Ground state of 16 particles with the Yukawa repulsion exp(−r)/r on a spherical cap

16 identical classical particles lie on the part z ≥ −1/2 of the sphere ρ² + z² = 1 (ρ is the distance from the z axis). Each of the 120 pairs adds v = exp(−r)/r, with r the straight-line distance. Enclose the lowest energy E₀ over all configurations.

Bounds are rounded outwards (lower ones down, upper ones up). Gaps come from the printed bounds, and shares of the gap are rounded so that they add up.

The tangent in r² at r = 1.46 gives v ≥ 0.35471 − 0.091787r² (rounded outwards). All points lie in a ball of squared radius 1, so Σ_pairs r² ≤ 256, and E₀ ≥ 19.06. A regular 16-gon at ρ = 1 has the distances 0.39, 0.765, 1.111, 1.414, 1.663, 1.848, 1.962, 2. Unrounded, they give v = 1.735, 0.6078, 0.2963, 0.1719, 0.1140, 0.08529, 0.07170, 0.06767, so E₀ ≤ 49.9.

The best of 600 numerical descents (point group Cs), with its particles grouped by place on the meridian, and with distances and energies from the unrounded positions:
particles | ρ | z | azimuths φ (°) | nearest r | Σv within
3 | 0.496 | 0.869 | 27 148 266 | 0.78 to 0.8 | 1.4814
6 | 0.93 to 0.98 | 0.22 to 0.36 | 27 86 145 207 270 329 | 0.78 to 0.91 | 3.3287
7 | 0.866 | −0.5 | 0 55 106 158 207 257 309 | 0.72 to 0.75 | 6.5052
Pairs between rows add 5.5482 (1 with 2), 2.4278 (1 with 3), 9.1105 (2 with 3). The total, verified and rounded up, gives E₀ ≤ 28.402.

Let K(x, x′) = Σ_m K_m(s, s′) cos m(φ − φ′), s being the place on the meridian. If each K_m is a positive semidefinite form in a few functions of s, then Σ_ij K, with i = j included, is a sum of squares. Subtracting it and sharing the one-body terms among the pairs gives E₀ ≥ 120 min [v − 2K(x, x′) + W(x) + W(x′)] with W = −K(x, x)/15. With functions adapted to the trial configuration above, a semidefinite program picks K at sampled positions, and the minimum is then bounded rigorously on small cells that cover all positions. Its dual, the relaxed optimum, is a pair distribution that no configuration need have. The table gives its (uncertified) particle count and mean z in zones cut midway between the rows above, omitting zones with under 0.01 and merging neighbours whose means nearly coincide. Gaps are relative to 16a|v′(a)| = 16.7, with a = 0.783 the median nearest distance.
functions for m = 0, 1, … | relaxed optimum | lower bound | gap | seconds
4 2 1 | 6.78 at 0.64, 9.22 at −0.5 | 23.29 | 31% | 4.2
5 3 2 1 1 | 1.26 at 0.87, 6.53 at 0.49, 8.21 at −0.5 | 26.24 | 13% | 4.5
6 5 4 3 2 2 1 | 2.8 at 0.86, 6.19 at 0.31, 7.01 at −0.5 | 28.122 | 1.7% | 5.5
8 7 6 5 5 4 3 2 2 1 | 2.97 at 0.87, 6.42 at 0.28, 6.61 at −0.5 | 28.306 | 0.57% | 6.0
11 9 9 8 7 7 6 5 5 4 3 2 1 | 3 at 0.87, 6.38 at 0.28, 6.62 at −0.5 | 28.315 | 0.52% | 8.8

A harmonic costs nothing on a thin ring where its own sum vanishes. On the trial's largest row, the unrounded angles give Σ_ij cos m(φ − φ′) = 0.01, 0.0004, 0.03, 0.04, 0.002, 0.52, 47.34, 0.9, 0.01, 0.37, 0.18, 0.005 for m = 1 to 12. Of the best kernel's gap of 0.087 (with shares from unrounded values), 54% is the trial's Σ_ij K, led by m = 0 (18%), m = 6 (15%), m = 7 (9%) and m = 3 (4%). Passing from sampled positions to whole cells loses 10%, and the rest is pairs above the minimum.

The number n of particles with z > cos(13π/24) ≈ −0.131 is 9 in the trial and 9.38 in the best kernel's relaxed optimum. Once n is fixed, pairs with two, one or no particles there can have separate minima. For n = 9 a new kernel gives 36 × 0.228892 + 63 × 0.237828 + 21 × 0.243257 ≥ 28.331. One more kernel is made for n = 0 to 8 together and one for n = 10 to 16 together (18 s in all), and each n takes the best bound from any kernel, the earlier ones included:
n | E, at least
0 to 6 | 28.856
7 | 28.670
8 | 28.484
9 | 28.331
10 | 28.386
11 | 28.589
12 to 16 | 28.776
Bounds above 28.402 rule out all but n = 9 and 10 for a ground state. In all, 28.331 ≤ E₀ ≤ 28.402, a gap of 0.43% against the tangent's 56%.